Beyond T2 with three-electron density matrices: disulfur monoxide (SSO), (8e, 7o)

The model geometry is Cs, with these bond lengths in Å: S1–O 1.47; S1–S2 1.90. Angle: S2–S1–O 118°. H is the Coulomb Hamiltonian of 8 electrons in the 7 natural orbitals of a ¹A′ CASSCF/cc-pVTZ solution, with 16 inner orbitals (14 a′, 2 a″) kept full. This finite model is defined by its integrals in double precision, and its lower bounds say nothing about the continuum.

Orbitals (Cs labels; main atomic weights):
1 (a″): π(S1–O, S1–S2); S1 3p 53%, S2 3p 34%
2 (a′): σ(S1–O, S1–S2); S1 3p 43%, S2 3p 28%
3 (a′): σ(S1–O, S1–S2); O 2p 48%, S2 3p 26%
4 (a″): nonbonding π; O 2p 61%, S2 3p 34%
5 (a″): π*(S1–O, S1–S2); S1 3p 42%, S2 3p 27%
6 (a′): σ*(S1–O, S1–S2); S1 3p 30%, S2 3p 24%, S1 3s 17%
7 (a′): σ*(S1–O, S1–S2); S1 3p 37%, S2 3p 20%, non-valence 25%

The determinant Φ with occupations |2222000⟩ lies at −869.9238 hartree. E is H's lowest singlet eigenvalue, in millihartree (mEh) from there, and −E will be called the correlation energy. How much of the gap that the two-electron conditions leave do the four three-electron conditions close, and which of them matter?

Energy bounds are rounded outwards (lower ones down, upper ones up). The gaps and percentages that follow come from the printed numbers, except the last sentence's shares, which are rounded to add up to 100%.

⟨H⟩ is linear in the one- and two-electron density matrices (the moments), so its minimum under conditions that every state obeys is a lower bound, here certified in interval arithmetic. The minimizing moments are called the optimum. With annihilators a, occupations n = a†a and their total N, ⟨B†B⟩ ≥ 0 for any linear combination B of monomials aa (D), a†a† (Q) or a†a (G). For aaa (T1) or a†aa (T2), the three-electron terms cancel in ⟨B†B + BB†⟩ ≥ 0. The moments are spin-invariant, and obey the sum rules ⟨X(N − 8)⟩ = ⟨XS_z⟩ = 0 for X = 1 or a†a.

Full CI (254 ¹A′ functions) gives a state Ψ with the leading weights |2222000⟩ 0.920, |2220200⟩ 0.033, |2211110⟩ 0.013, |1122110⟩ 0.0053, |2112011⟩ 0.0047, |0222200⟩ 0.0040. Ψ proves E ≤ −103.2594 and is numerically exact, so a lower bound's gap to that is its own slack. With two-electron moments alone:
conditions | E ≥ | gap | gap over −E | seconds
DQG | −110.65 | 7.3906 | 7.2% | 0.1
DQG+T1 | −106.47 | 3.2106 | 3.1% | 0.3
DQG+T1+T2 | −103.779 | 0.5196 | 0.50% | 1.8

T1 and T2 each ask only that a sum of two squares be positive. With three-electron moments as further unknowns, each square can be held positive alone: ⟨B†B⟩ ≥ 0 for B of type aaa (D3) and a†a†a† (Q3), which add up to T1, and a†aa (E3) and a†a†a (F3), which add up to T2. The sum rules, now also with X = a†a†aa, tie the 56 electron triples to the 28 pairs. The unknowns grow from 353 to 3,871, and the new conditions are matrices of these sizes, by spatial symmetry.
operators | a′ | a″
D3, Q3, spin 1/2 | 56 | 56
D3, Q3, spin 3/2 | 16 | 19
E3, F3, spin 1/2 | 172 | 171
E3, F3, spin 3/2 | 72 | 75

Each line below adds some of them to DQG+T1+T2. An eigenvalue is the least value of a condition's mean square over B with coefficients of norm 1, and the last column has those below −10⁻⁵ of the conditions left out, at the optimum found. That optimum is uncertified. Its three-electron moments do not enter ⟨H⟩ and need not be unique, so one violated inequality can sometimes be mended at no cost, even where the whole condition cannot.
added | E ≥ | gap over −E | share of the DQG+T1+T2 gap closed | seconds | eigenvalues
D3 and Q3 | −103.779 | 0.50% | 0% | 36 | E3 −0.0032, F3 −0.0038
E3 | −103.4488 | 0.18% | 64% | 40 | Q3 −0.0012, F3 −0.0019
F3 | −103.2966 | 0.036% | 93% | 42 | D3 −0.00004, Q3 −0.00002, E3 −0.00014
E3 and F3 | −103.2720 | 0.012% | 98% | 50 | Q3 −0.00002
all four | −103.2697 | 0.010% | 98% | 51 | –

With D3 and Q3, the optimum violates F3, for example on orbitals 2, 3 [σ(S1–O, S1–S2)], 4 [nonbonding π] and 6, 7 [σ*(S1–O, S1–S2)]. Take B₁ = a†₂↑a†₄↑a₆↓ and B₂ = a†₃↑a†₄↑a₇↓.
rounded mean of | Ψ | optimum
B₁†B₁ = (1−n₂↑)(1−n₄↑)n₆↓ = n₆↓ − n₂↑n₆↓ − n₄↑n₆↓ + n₂↑n₄↑n₆↓ | 0.00026 | 0.00032
B₂†B₂ = (1−n₃↑)(1−n₄↑)n₇↓ | 0.00021 | 0.00012
B₁†B₂ = −(1−n₄↑)a†₃↑a†₆↓a₇↓a₂↑ | 0.00019 | 0.00029
In the last column the cross term's size exceeds the Cauchy–Schwarz limit √(0.00032×0.00012) = 0.00020. For B = B₁ − B₂, ⟨B†B⟩ = 0.00032 + 0.00012 − 2×0.00029 = −0.00014, against 0.00009 in Ψ. T2 lets this pass, because the optimum's ⟨BB†⟩ is about 1.9, which makes up for it. Imposing this 2×2 block alone gains next to nothing.

With E3, the optimum violates F3, for example on orbitals 1 [π(S1–O, S1–S2)], 2 [σ(S1–O, S1–S2)], 4 [nonbonding π] and 5 [π*(S1–O, S1–S2)]. Take B₁ = a†₅↑a†₅↓a₂↓, B₂ = a†₄↑a†₄↓a₂↓ and B₃ = a†₁↑a†₁↓a₂↓.
rounded mean of | Ψ | optimum
B₁†B₁ = n₂↓(1−n₅↑)(1−n₅↓) = n₂↓ − n₂↓n₅↑ − n₂↓n₅↓ + n₂↓n₅↑n₅↓ | 0.92738 | 0.92705
B₂†B₂ = n₂↓(1−n₄↑)(1−n₄↓) | 0.03395 | 0.03369
B₃†B₃ = (1−n₁↑)(1−n₁↓)n₂↓ | 0.00457 | 0.00445
B₁†B₂ = n₂↓a†₄↑a†₄↓a₅↓a₅↑ | −0.17574 | −0.17581
B₁†B₃ = n₂↓a†₁↑a†₁↓a₅↓a₅↑ | −0.06159 | −0.06168
B₂†B₃ = n₂↓a†₁↑a†₁↓a₄↓a₄↑ | 0.01169 | 0.01105
For B = B₁ + 4B₂ + 4B₃, the last column gives ⟨B†B⟩ = 0.92705 + 16×0.03369 + 16×0.00445 − 8×0.17581 − 8×0.06168 + 32×0.01105 = −0.00903, against 0.01914 in Ψ. T2 lets this pass, because the optimum's ⟨BB†⟩ is about 0.29, which makes up for it. Imposing this 3×3 block alone gives E ≥ −103.4486, closing 0.1% of the gap of that rung.

The optima can be compared with Ψ. In this selection, n with no arrow counts both spins, and S is an orbital's spin.
rounded mean of | Ψ | all four | DQG+T1+T2 | DQG
n₁ | 1.979 | 1.979 | 1.979 | 1.971
n₂ | 1.977 | 1.977 | 1.977 | 1.974
n₃ | 1.966 | 1.966 | 1.965 | 1.964
n₄ | 1.913 | 1.913 | 1.913 | 1.904
n₅ | 0.107 | 0.107 | 0.107 | 0.118
n₆ | 0.040 | 0.040 | 0.041 | 0.047
n₇ | 0.018 | 0.018 | 0.019 | 0.021
a†₅↑a†₅↓a₄↓a₄↑ | −0.177 | −0.177 | −0.177 | −0.188
a†₅↑a†₅↓a₁↓a₁↑ | −0.062 | −0.062 | −0.062 | −0.083
a†₆↑a†₆↓a₂↓a₂↑ | −0.055 | −0.055 | −0.056 | −0.072
S₄·S₅ | −0.012 | −0.012 | −0.011 | −0.010
S₃·S₆ | −0.010 | −0.010 | −0.010 | −0.012

So −103.2697 ≤ E ≤ −103.2594. The three-electron conditions divide the gap by about 0.5196/0.0103 = 50, for 28 times the run time. What is left is the sum of the certificate's squares in Ψ. In the one found, before rounding, F3 holds 63%, E3 holds 29% and Q3 holds 8%.